³¹Al in the d5/2–s1/2–d3/2 shell model with a surface delta force

³¹Al is modelled as five protons and ten neutrons outside an inert ¹⁶O core, in the finite basis of the orbits 0d5/2, 1s1/2 and 0d3/2 at ε = 0, 0.9 and 5.1 MeV. They interact only through the surface delta force −4πA δ(Ω₁₂), with all radial integrals set to 1 and A = 1.2 MeV for pairs of isospin 0 and 1 MeV for isospin 1. Bound the ground-state energy E, the lowest of 6,457 levels.

Bounds are rounded outwards (lower ones down, upper ones up). Gaps come from the printed numbers, and each set of other percentages is rounded to sum to 100%, counting any unlisted rest.

Diagonal elements of the interaction V, in MeV:
d5/2–d5/2, J = 0…5: −3.00, −1.95, −0.69, −1.10, −0.29, −1.71
d5/2–s1/2, J = 2, 3: −0.96, −2.40 (T = 0) and −1.20, 0 (T = 1)
d5/2–d3/2, J = 1…4: −4.32, −1.71, −0.89, −1.71 (T = 0) and 0, −0.34, 0, −1.14 (T = 1)
s1/2–s1/2, J = 0, 1: −1.00, −1.20
s1/2–d3/2, J = 1, 2: −2.40, −1.44 (T = 0) and 0, −0.80 (T = 1)
d3/2–d3/2, J = 0…3: −2.00, −1.44, −0.40, −1.44
Between J = 0 pairs in d5/2, s1/2, d3/2, V ≈ [−3.00, −1.73, −2.45; −1.73, −1.00, −1.41; −2.45, −1.41, −2.00].

Average over all determinants of protons (d5/2)⁵, neutrons (d5/2)⁶ (s1/2)² (d3/2)². Pair counts times means of the unrounded V, isospin 0 then 1, are 17.5·(−1.543) + 37.5·(−0.600) for d5/2–d5/2, 5·(−1.800) + 17·(−0.500) for d5/2–s1/2, 5·(−1.800) + 17·(−0.500) for d5/2–d3/2, 1·(−1.000) for s1/2–s1/2, 4·(−0.500) for s1/2–d3/2 and 1·(−0.667) for d3/2–d3/2. With Σε = 12, this centroid gives E ≤ −76.16.

H is the sum over 105 pairs of V + (ε₁ + ε₂)/14, whose lowest eigenvalues, with their (J, T), are at least −6.942 (1, 0), −5.754 (0, 1), −4.020 (3, 0) and −3.803 (2, 0). So E ≥ 105·(−6.942) ≥ −728.91. By Sasaki's bound one pair state holds at most (15 − 1)/2 = 7 pairs, so filling the multiplets gives E ≥ 21·(−6.942) + 21·(−5.754) + 49·(−4.020) + 14·(−3.803) ≥ −516.84.

Minimizing ⟨H⟩ over two-body density matrices that obey necessary conditions gives a lower bound. Coupled to good angular momentum, the matrix has 63 entries, with ⟨T²⟩ ≥ 35/4. D, Q and G require ⟨O†O⟩ ≥ 0 for O = aa, a†a† and a†a, and T1 and T2 require ⟨O†O + OO†⟩ ≥ 0 for a†a†a† and a†a†a, in blocks labelled by the rank and isospin of O. Where a row's optimum clearly violates a block not yet imposed, one is named. The last row gives up isospin averaging, to fix exactly Z = 5 valence protons.
conditions | blocks, largest size | E ≥ | gap | violated eigenvalue | time
D | 10, 5 | −636.77 | 6206% | G(2, 0): −8.3 | 30 ms
DQ | 20, 5 | −259.05 | 1957% | G(1, 0): −2.9 | 40 ms
DG | 22, 8 | −106.53 | 242% | Q(2, 0): −0.23 | 90 ms
DQG | 32, 8 | −102.16 | 192% | T2(1/2, 1/2): −0.22 | 90 ms
+T1 | 45, 22 | −101.40 | 184% | T2(3/2, 1/2): −0.19 | 0.2 s
+T2 | 60, 66 | −93.18 | 91% | – | 0.9 s
+sharp Z | 64, 130 | −88.23 | 36% | – | 15 s
From above, Hartree–Fock (0.2 s) gives −82.12 and diagonalization (6,457 states, 0.9 s) gives −85.05. So −88.23 ≤ E ≤ −85.05 MeV, with the lower bound from the +sharp Z row, whose own certificate isn't printed. Gaps to that upper bound are shares of 8.89 MeV, the trial state's gain below the centroid.

In the trial state, the DQG certificate's squares make up its gap of 17.11 MeV (G 79%, Q 21%). Of its 12 G blocks, these matter most. Listed, from unrounded values, are the lowest eigenvalue at the DQ optimum, the MeV lost if the block is dropped, its squares' value in the trial state, and the main transitions in its leading square.
block | eigenvalue | loss | value | transitions
(1, 0) | −2.90 | 18 | 1.25 | 63% d3/2→d5/2, 23% d3/2→d3/2, 7% s1/2→s1/2
(3, 0) | −2.79 | 5.6 | 2.70 | 28% s1/2→d5/2, 26% d5/2→d5/2, 24% d5/2→s1/2
(2, 1) | −0.65 | 4.7 | 4.38 | 28% s1/2→d5/2, 23% d3/2→s1/2, 16% d3/2→d5/2
(2, 0) | −2.57 | 4.0 | 1.57 | 53% d3/2→d5/2, 12% d3/2→s1/2, 10% d5/2→s1/2
(1, 1) | −0.72 | 1.4 | 3.62 | 42% d3/2→d5/2, 21% d5/2→d3/2, 20% d5/2→d5/2

The orbits' occupations (uncertified), and the number of pairs in the fullest J = 0 isotriplet, with I the total spin:
optimum | d5/2 | s1/2 | d3/2 | pairs | ⟨I²⟩
DQ | 8.10 | 2.64 | 4.26 | 28.67 | −328.1
DQG | 8.00 | 2.63 | 4.37 | 1.62 | 0.1
+T1 | 7.93 | 2.64 | 4.43 | 1.73 | 0.1
+T2 | 9.25 | 2.75 | 3.00 | 2.60 | 1.1
Hartree–Fock | 9.37 | 2.92 | 2.71 | 1.97 | 16.1
diagonalization | 9.32 | 2.94 | 2.74 | 2.06 | 3.8

The lowest level of each of these spins, with the same H, has these two lower bounds and upper bound:
I | DQG | +T2, proton number fixed exactly | E ≤
1/2 | −102.13 | −88.12 | −84.85
3/2 | −101.83 | −87.68 | −85.05
5/2 | −101.26 | −86.91 | −84.98
7/2 | −100.42 | −85.80 | −83.47
9/2 | −99.32 | −84.32 | −82.20
11/2 | −97.97 | −82.44 | −79.86
13/2 | −96.34 | −80.09 | −77.93
These figures can't order I = 1/2, 5/2 or 7/2 against I = 3/2. Above the I = 3/2 level, I = 9/2 lies at 0.73 to 5.48, I = 11/2 lies at 2.61 to 7.82 and I = 13/2 lies at 4.96 to 9.75 MeV.